Coupled CH₃ and CD₃ tops in 2-bromopropane

In 2-bromopropane (SMILES CC(C)Br), top 1 is a CH₃ on C and top 2 a CD₃ on C. Let φᵢ be top i's angle from the potential's minimum, right-handed about the bond that points out to it. With pᵢ = −i∂/∂φᵢ, yᵢ = 1 − cos 3φᵢ and sᵢ = sin 3φᵢ, the model on the torus is, in cm⁻¹,

H = 5.36p₁² + 2.75p₂² − 0.04p₁p₂ + 728y₁ + 728y₂ + 71y₁y₂ − 82s₁s₂.

The potential was fitted to MP2/def2-TZVP energies of relaxed structures (rms error 10 cm⁻¹), and the kinetic terms come from the moments of inertia; the rounded numbers define H. Each pᵢ is conserved modulo 3. Let E(σ₁,σ₂) be the lowest level with pᵢ ≡ σᵢ, and bound E(0,0), E(1,0), E(0,1), E(1,1) and E(1,−1) well enough to order them. All claims are about this model, not about experiment.

Bounds, including derived ones and the separated tops' levels, are rounded outwards (lower ones down, upper ones up), unless marked ≈. The percentage comes from the printed numbers.

First separate the tops, using −0.04p₁p₂ ≥ −0.02(p₁² + p₂²), 71y₁y₂ ≥ 0 and −82s₁s₂ ≥ −41(s₁² + s₂²). Then H ≥ h₁ + h₂, with h₁ = 5.34p₁² + 728y₁ − 41s₁² and h₂ = 2.73p₂² + 728y₂ − 41s₂². Plane waves with a bounded tail give their two lowest levels from below: h₁ has 122.58 and 363.316 for σ = 0, and 122.58 and 363.316 for σ = ±1; h₂ has 88.078 and 262.081 for σ = 0, and 88.078 and 262.081 for σ = ±1. The sum of the two tops' lowest levels bounds a sector's lowest level. The smaller sum with one top excited, β, bounds its next level.

In every sector the separable bound is 210.658, and β = 384.661.

Against the upper bound E(0,0) ≤ 222.929488 found below, this is 12.3 too low (5.5% of E(0,0), in 400 ms), whereas the product state closest to the last Ritz vector below gives E(0,0) ≤ 223.19, 0.26 higher. Switching on one coupling at a time (uncertified), −0.04p₁p₂ moves the level by −0.00072 and leaves a slack of 0.57; 71y₁y₂ moves the level by 0.42 and leaves a slack of 0.42; −82s₁s₂ moves the level by −0.29 and leaves a slack of 11.

In waves with pᵢ = σᵢ + 3kᵢ, the diagonal is the kinetic energy plus 1527, and the elements for a step in (p₁, p₂) are −399.5 for ±(3, 0), −399.5 for ±(0, 3), 38.25 for ±(3, 3) and −2.75 for ±(3, −3). Keep |kᵢ| ≤ M. The Ritz vector's mean and variance, evaluated exactly, go into Temple's inequality with β. In the table it first beats the separable bound at M = 4, where it is 223.885 − 1055.1/(384.661 − 223.885) ≈ 217.32 for E(0,0). Differences between sectors are taken before the levels' bounds are rounded.

M | E(0,0) | E(1,0) − E(0,0) | E(0,1) − E(0,0) | E(1,1) − E(1,−1) | time
1 | no bound | no bound | no bound | no bound | –
2 | [−29, 274] | [−314, 305] | [−308, 305] | [−324, 324] | 20 ms
3 | [184, 232] | [−50, 48] | [−49, 48] | [−53, 53] | 30 ms
4 | [217.3, 223.9] | [−8, 7] | [−8, 7] | [−9, 9] | 50 ms
5 | [222.37, 223.01] | [−0.7, 0.7] | [−0.8, 0.7] | [−0.9, 0.9] | 200 ms
6 | [222.893, 222.934] | [−0.042, 0.041] | [−0.057, 0.043] | [−0.06, 0.06] | 100 ms
7 | [222.9279, 222.9297] | [−0.0018, 0.0017] | [−0.0027, 0.0018] | [−0.0029, 0.0029] | 200 ms
8 | [222.929442, 222.929491] | [−4.9×10⁻⁵, 5.0×10⁻⁵] | [−9×10⁻⁵, 6×10⁻⁵] | [−9×10⁻⁵, 9×10⁻⁵] | 200 ms
9 | [222.929486, 222.929488] | [−0.3×10⁻⁶, 1.8×10⁻⁶] | [−2.0×10⁻⁶, 1.1×10⁻⁶] | [−2.0×10⁻⁶, 2.0×10⁻⁶] | 300 ms
10 | [222.929487, 222.929488] | [7.61×10⁻⁷, 7.90×10⁻⁷] | [−3.1×10⁻⁸, 1.5×10⁻⁸] | [−3.2×10⁻⁸, 3.2×10⁻⁸] | 400 ms
11 | [222.929487, 222.929488] | [7.7532×10⁻⁷, 7.7562×10⁻⁷] | [−2.5×10⁻¹⁰, 2.6×10⁻¹⁰] | [−3.6×10⁻¹⁰, 3.6×10⁻¹⁰] | 600 ms
12 | [222.929487, 222.929488] | [7.7547×10⁻⁷, 7.7548×10⁻⁷] | [1.024×10⁻¹⁰, 1.067×10⁻¹⁰] | [−3.1×10⁻¹², 3.1×10⁻¹²] | 700 ms
13 | [222.929487, 222.929488] | [7.7547×10⁻⁷, 7.7548×10⁻⁷] | [1.0539×10⁻¹⁰, 1.0543×10⁻¹⁰] | [−2.0×10⁻¹⁴, 2.0×10⁻¹⁴] | 0.95 s

The sign of E(1,0) − E(0,0) is fixed at M = 10, the sign of E(0,1) − E(0,0) is fixed at M = 12 and the sign of E(1,1) − E(1,−1) stays open. The splitting E(1,0) − E(0,0) is 23.248 to 23.249 kHz. For independent tops the splittings would add; here the mean of E(1,±1) departs from that by an amount in [−2.6×10⁻¹⁴, 2.6×10⁻¹⁴].

Gaps and ratios use the printed bounds unless stated. Intermediate decimals and uncertified values are each rounded from full precision. The conclusions use the row M = 13.